A two-dimensional donor in a disc with a magnetic field and a flux line: Temple and Lehmann bounds

In effective atomic units, H = ½(−i∇ + A)² − 1/r acts in the 2D continuum region r < 6, with ψ = 0 at r = 6. The vector potential A_φ = 0.05r + 0.5/r describes a uniform field B = 0.1 and a line of 0.5 flux quanta at the centre. States go as e^(imφ). The wave function is regular at r = 0. Enclose E, the lowest level with m = −3. Levels are counted within that sector.

Bounds, including intermediate ones, are rounded outwards (lower ones down, upper ones up). Gaps and percentages come from the printed numbers.

If E < ρ ≤ E₂, the second level, then (H − E)(H − ρ) ≥ 0. That gives Temple's E ≥ ⟨H⟩ − variance/(ρ − ⟨H⟩) whenever ⟨H⟩ < ρ. Here ½(m/r + A_φ)² = 3.125/r² − 0.125 + 0.00125r², so the kinetic energy has angular momentum 5/2. The terms −0.125 + 0.00125r² are at least −0.125. Removing the wall at r = 6 lowers every level, to the Coulomb level n = 5/2 + 3/2 = 4, so E₂ ≥ −1²/(2·4²) − 0.125 ≥ −0.1563. A share 0.22 of the kinetic energy holds −1/r above its level n = 3, −(1/18)/0.22. The other 0.78 sees the empty cavity, whose second level exceeds 1.148, so E₂ ≥ 0.78·1.148 − (1/18)/0.22 − 0.125 ≥ 0.5179. The tangent 1/r ≤ (9/8)/r² + 2/9 turns the empty cavity's Bessel order 5/2 into 2. That function's second positive zero exceeds 8.417, so E₂ ≥ 8.417²/72 − 2/9 − 0.125 ≥ 0.6367. Rounding down, take ρ = 0.63.

Put r = 6x and write the radial function as r^(5/2) f(x). On 0 < x < 1,
  Hf = [−25x f″ − 150f′ − (300 + 225x − 81x³)f]/(1800x).
The measure is x⁶ dx, and f needs f(1) = 0. The first three basis functions are
  f₁ = 1 − x,  Hf₁ = −(1/12)/x + 1/24 + (1/8)x + (9/200)x² − (9/200)x³
  f₂ = x − x²,  Hf₂ = −(1/12)/x + 1/36 + (1/24)x + (1/8)x² + (9/200)x³ − (9/200)x⁴
  f₃ = x² − x³,  Hf₃ = −7/36 + (1/6)x + (1/24)x² + (1/8)x³ + (9/200)x⁴ − (9/200)x⁵
i, j | ⟨fᵢ, fⱼ⟩ | ⟨fᵢ, Hfⱼ⟩ | ⟨Hfᵢ, Hfⱼ⟩
1, 1 | 1/252 | 1627/2772000 | 2523821/4324320000
1, 2 | 1/360 | 9109/16632000 | ≈7.15776854e-4
2, 2 | 1/495 | 17821/32432400 | ≈8.88664237e-4
1, 3 | 1/495 | 509/1029600 | ≈8.06222759e-4
2, 3 | 1/660 | 33613/64864800 | ≈0.00101193909
3, 3 | 1/858 | 81821/162162000 | ≈0.00116760099

Alone, f₁ has ⟨H⟩ = 1627/11000 ≈ 0.148 and variance 0.1252. Subtracting 0.1252/0.482 ≈ 0.260 gives E ≥ −0.112.
The 2×2 secular equation ε² − 1.076286ε + 0.07504554 ≈ 0 has roots 0.074946 and 1.0014 (rounded up), so E ≤ 0.074946. Lehmann's vector, which maximizes the Temple bound, is near
  f = 9f₁ − 7f₂ = 9 − 16x + 7x²,
  Hf = −(1/6)/x + 13/72 + (5/6)x − (47/100)x² − (18/25)x³ + (63/200)x⁴,
with ⟨H⟩ ≈ 0.077525 and variance 0.002951. Subtracting 0.002951/0.5525 ≈ 0.005341 gives E ≥ 0.07218.
The 3×3 secular equation ε³ − 3.22302ε² + 1.94132ε − 0.125236 ≈ 0 has roots 0.073206, 0.69765 and 2.4522 (rounded up), so E ≤ 0.073206. Lehmann's vector is near
  f = 7f₁ − 9f₂ + 3f₃ = 7 − 16x + 12x² − 3x³,
  Hf = (1/6)/x − 13/24 + x − (137/200)x² − (69/200)x³ + (27/50)x⁴ − (27/200)x⁵,
with ⟨H⟩ = 28507/389200 ≈ 0.07324512 and variance 5.3911e-5. Subtracting 5.3911e-5/0.55675 ≈ 0.00009683 gives E ≥ 0.0731482.

More polynomials close the gap, which is given relative to Δ = E₂ − E ≈ 0.620:
functions | Ritz upper | Temple with Ritz's vector | Lehmann lower | gap/Δ | seconds
1 | 0.15 | −0.12 | −0.12 | 0.44 | 0.001
2 | 0.0750 | 0.0616 | 0.0722 | 0.0045 | 0.003
3 | 0.073206 | 0.073135 | 0.073154 | 8.4e-5 | 0.003
4 | 0.073196 | 0.073148 | 0.073179 | 2.7e-5 | 0.004
6 | 0.073193180 | 0.073193144 | 0.073193164 | 2.6e-8 | 0.009

The lower bound that each floor gives, with three functions (the last is min Hψ/ψ for a polynomial with one node):
floor | ρ | Lehmann
free atom | −0.1563 | no bound
shared kinetic energy | 0.5179 | 0.0731414
inverse-square tangent | 0.6367 | 0.0731554
local energy | 0.693 | 0.0731603
At ρ = 0.63, raising the lower bound from 0.073154 to 0.073193164 closes 75% of the 3-function gap.

Local-energy bounds on the lowest level at five values of m:
m | lower | upper
1 | 0.03248 | 0.03249
0 | −0.47071 | −0.47070
−1 | −0.52071 | −0.52070
−2 | −0.11752 | −0.11751
−3 | 0.07319 | 0.07320
So E lies above the lowest levels of m = 1, 0, −1 and −2.